Weighted clusters for the spin-1 Heisenberg model on the stacked triangular lattice, J = (1, 1)

Spins 1 sit on the infinite stacked triangular lattice (identical layers directly above each other). Its 3D cell has one site (A), and A(1,0,0) is A shifted by (1,0,0) cells. Each cell's four bonds form two symmetry classes:
class 1, J₁ = 1: A–A(1,0,0), A–A(0,1,0), A–A(1,−1,0) (in a layer, making sheets)
class 2, J₂ = 1: A–A(0,0,1) (between layers, making chains)
H = Σ J Sᵢ·Sⱼ counts each bond once, with ħ = 1. Bound the ground-state energy per site, e.

Bounds are rounded outwards (lower ones down, upper ones up), and a tiny safety margin can shift even round values. Gaps and percentages come from the printed numbers.

Let c₁, c₂ be the means of ⟨S·S⟩ over each class. Then e = 3c₁ + c₂. Adding angular momenta shows 6c₁ + 2c₂ ≥ −9 on an eight-arm star. Multiplying by 0.5 gives e ≥ −4.5000.

Any state bounds e from above. These repeat a unit along the given cell vectors, perhaps with commuting or disjoint gates on top, so that interval arithmetic can evaluate them on the infinite lattice.
optimized unit | repeated by | e ≤
six unentangled spins | (2,−1,0) (1,1,0) (0,0,2) | −2.5 + 10⁻⁶
six spins with 24 commuting gates exp(−iθSᶻSᶻ), one a bond, in local axes | (2,−1,0) (1,1,0) (0,0,2) | −2.7602
one 6-site cluster | (2,−1,0) (1,1,0) (0,0,2) | −2.6156
one 6-site cluster joined by two 3-site gates | (2,−1,0) (1,1,0) (0,0,2) | −2.6909

For Anderson's cluster bound, spread one cell's total couplings, 3 for c₁ and 1 for c₂, over the matching terms in a cluster, to make an operator W. Averaged over its symmetry copies, ⟨W⟩ = e in the ground state, so e ≥ λ for its lowest eigenvalue λ. The weights can be tuned, and other terms added with weights that cancel over equivalent places, since neither changes that average. These are six of 27 clusters tried with tuned weights, each the best trade-off of bound and simplicity in its size range, except V, picked as a weaker contrast:
I, a class-2 bond with two of its 14 neighbours: A, A(0,0,1), A(0,−1,0), A(−1,1,0)
II, a class-2 bond with three of its 14 neighbours: A, A(0,0,1), A(−1,0,0), A(0,−1,0), A(−1,1,0)
III, A with six of its eight neighbours: A, A(0,−1,0), A(−1,1,0), A(0,1,0), A(1,−1,0), A(0,0,1), A(0,0,−1)
IV, A with seven of its eight neighbours: A, A(−1,0,0), A(0,−1,0), A(−1,1,0), A(0,1,0), A(1,−1,0), A(0,0,1), A(0,0,−1)
V, a class-2 bond with six of its 14 neighbours: A, A(0,0,1), A(−1,0,0), A(0,−1,0), A(−1,1,0), A(0,1,0), A(1,−1,0), A(1,0,0)
VI, A with its eight neighbours: A, A(0,0,1), A(0,0,−1), A(1,0,0), A(−1,0,0), A(0,1,0), A(0,−1,0), A(1,−1,0), A(−1,1,0)

The table has certified lower bounds on e, with the number of free weights in brackets. The gap is from a row's best bound to the best trial state's energy, relative to that energy's magnitude, 2.7602.
cluster | sites | bonds by class | equal weights | tuned weights | added pair terms | added four-site terms | gap | seconds
I | 4 | 2+1 | −5.3732 | none free | none free | none free | 95% | <0.1
II | 5 | 5+1 | −4.2429 | −3.6228 (2) | −3.5481 (6) | −3.5099 (7) | 27% | 0.2
III | 7 | 6+2 | −3.5001 | −3.3572 (1) | −3.2281 (2) | none free | 17% | 0.6
IV | 8 | 9+2 | −3.7345 | −3.1840 (4) | −3.1451 (16) | −3.1031 (57) | 12% | 4
V | 8 | 12+1 | −4.1544 | −3.3170 (1) | −3.2996 (2) | none free | 20% | 0.4
VI | 9 | 12+2 | −3.6732 | −3.0993 (1) | −3.0844 (2) | not run | 12% | 0.9
On VI, tuned weights close 63% of the gap from −3.6732 and added pair terms 1.6%.

Number the sites of VI from 1 to 9. Each row's terms share its weight evenly.
for | terms | equal weight | mean in a ground state of that W | tuned weight
c₁ | 1–4, 1–5, 1–6, 1–7, 1–8, 1–9 | 1.5 | −0.174 | 2.227
c₁ | 4–6, 4–8, 5–7, 5–9, 6–9, 7–8 | 1.5 | −1.316 | 0.773
c₂ | 1–2, 1–3 | 1 | −1.438 | 1
Equal weights let c₁ be −1.316 on 4–6 but −0.174 on the equivalent 1–4. Tuning gives these two terms the weights 0.13 and 0.37, and both means become −0.613 in a mixture of the tuned W's lowest states. For total Sᶻ = 3, 4, 5, 6, 7, W's lowest levels are −3.0994, −3.0994, −3.0994, −3.0143, −2.8650, and no other sector goes below the least of them. With these rounded weights, interval Cholesky factorization proves W ≥ −3.0994, so e ≥ −3.0994. The table's −3.0993 comes from a separate certificate, with the weights tuned to seven decimals.

That optimum still tells apart operators that the lattice makes equivalent. Added terms equalize the set below.
added terms | mean beforehand | weight
(S·S)² on 1–4, 1–5, 1–6, 1–7, 1–8, 1–9 | 1.606 | 0.204
(S·S)² on 4–6, 4–8, 5–7, 5–9, 6–9, 7–8 | 1.470 | −0.204
The three earlier weights are now 2.4, 0.6, 1. With this rounding, W ≥ −3.0844, so e ≥ −3.0844, a gain of 0.015.

So −3.0844 ≤ e ≤ −2.7602, which is 0.2602 to 0.5844 below the unentangled state's −2.5. Diagonalizing 12 sites with periods (2,0,1) (2,−2,−1) (0,2,−1) gives an uncertified −2.5000, which the upper bound rules out for the infinite lattice.
uncertified mean | optimum of cluster VI | best trial state | difference × coefficient in e
c₁ | −0.6110 | −0.5494 | 0.1848
c₂ | −1.2512 | −1.1120 | 0.1392
The last column adds up to 0.3240, which differs from cluster VI's gap of 0.3242 owing to rounding.

Retuning cluster IV, without added terms, at other values of J₂ gives these bounds, beside its uncertified means:
J₂ | e ≥ | c₁ | c₂
0.25 | −2.3431 | −0.70 | −0.91
0.5 | −2.5949 | −0.68 | −1.08
0.75 | −2.8796 | −0.66 | −1.18
1.25 | −3.5018 | −0.63 | −1.29
1.5 | −3.8291 | −0.61 | −1.32
2 | −4.5035 | −0.59 | −1.37
Used as a trial state at another J₂, the original ground state has energy e + (c₂)(J₂ − 1), which can't be below that row's bound. Since e ≤ −2.7602, J₂ = 2 gives c₂ ≥ (−4.5035 + 2.7602)/1 ≥ −1.744 and J₂ = 0.25 gives c₂ ≤ (−2.3431 + 2.7602)/(−0.75) ≤ −0.556.